A renormalized lower bound for the spin-1 XXZ chain with a field along x and a Dzyaloshinskii–Moriya term

Each site n ∈ ℤ has a spin Sₙ of length 1 (ħ = 1), and

H = Σₙ [SˣₙSˣₙ₊₁ + SʸₙSʸₙ₊₁ + 0.5 (SᶻₙSᶻₙ₊₁ + SᶻₙSˣₙ₊₁ − SˣₙSᶻₙ₊₁) − Sˣₙ].

Bound the ground-state energy per site, e, by consistent marginals that a matrix-product tensor compresses.

Bounds are rounded outwards (lower ones down, upper ones up). Gaps come from the printed numbers.

Take the matrix-product state with A(+) = [[−2, 10], [0, −1]], A(0) = [[−9, 0], [0, 8]] and A(−) = [[−2, 0], [−10, −1]]. On the entries 11, 12, 22 of a symmetric M, its transfer map M → ΣAMAᵀ is [[89, −40, 100], [20, −68, −10], [100, 20, 66]], with leading eigenvalue 177.61. Contracting with the left and right fixed points [[0.525, −0.023], [−0.023, 0.475]] and [[0.525, 0.023], [0.023, 0.475]] (shown rounded) gives ⟨SˣₙSˣₙ₊₁ + SʸₙSʸₙ₊₁⟩ = −0.87057, ⟨SᶻₙSᶻₙ₊₁⟩ = −0.28576, ⟨Sˣₙ⟩ = 0.03718 and ⟨SᶻₙSˣₙ₊₁ − SˣₙSᶻₙ₊₁⟩ = −0.46231, so e ≤ −1.2817. Bond dimension χ = 48 gives e ≤ −1.3870. The best product state found has −1.1250, which puts the correlation energy at about 0.2620. Gaps to −1.3870, in brackets below, are fractions of that.

Minimizing the energy over density matrices of a window whose left and right marginals agree gives e ≥ −1.870 on 2 sites (184%), −1.474 on 3 (33%), −1.439 on 4 (20%) and −1.412 on 5 (9.5%), the last in 9 s.

Beyond four sites, keep only ω = (1⊗W⊗1)ρ(1⊗W⊗1)ᵀ, of side 9χ², where W sends the inner spins to the product of their matrices: ++ → [[4, −30], [0, 1]], +0 → [[18, 80], [0, −8]], +− → [[−96, −10], [10, 1]], 0+ → [[18, −90], [0, −8]], 00 → [[81, 0], [0, 64]], 0− → [[18, 0], [−80, −8]], −+ → [[4, −20], [20, −99]], −0 → [[18, 0], [90, −8]], −− → [[4, 0], [30, 1]], and so on. If R and L multiply in one more spin's matrix on the right and on the left, the next length's ω′ ⪰ 0 has tr_right ω′ = (1⊗R)ω(1⊗R)ᵀ and tr_left ω′ = (L⊗1)ω(L⊗1)ᵀ. The true state meets all these conditions whatever the tensor, so each entry below is a lower bound on e. A column ends when it stalls, closes the gap or grows costly.

sites | side of ρ | the tensor above | a χ = 3 tensor with energy −1.348
6 | 729 | −1.408 (8.0%), 0.2 s | −1.405 (6.9%), 2 s
8 | 6561 | −1.405 (6.9%), 0.5 s | −1.399 (4.6%), 4 s
12 | 3¹² | −1.405 (6.9%), 0.9 s | −1.3949 (3.0%), 9 s
16 | 3¹⁶ | −1.405 (6.9%), 1 s | −1.3940 (2.7%), 16 s
24 | 3²⁴ | not run | −1.3936 (2.5%), 31 s

Compression leaves a gap of 0.0066 at best in this table, 3.8 times smaller than the 0.0250 of five full sites. A random χ = 2 tensor gives −1.416 (11%) on 12 sites. Altogether −1.3936 ≤ e ≤ −1.3870. The lower bound comes from the table's entry for 24 sites and χ = 3, and the upper from the state with χ = 48, by separate certificates that are not printed.

uncertified mean | optimum on 24 sites, χ = 3 | a trial state of large χ
SˣₙSˣₙ₊₁ + SʸₙSʸₙ₊₁ | −0.9121 | −0.9221
SᶻₙSᶻₙ₊₁ | −0.2728 | −0.2538
Sˣₙ | 0.1370 | 0.1486
SᶻₙSˣₙ₊₁ − SˣₙSᶻₙ₊₁ | −0.4161 | −0.3788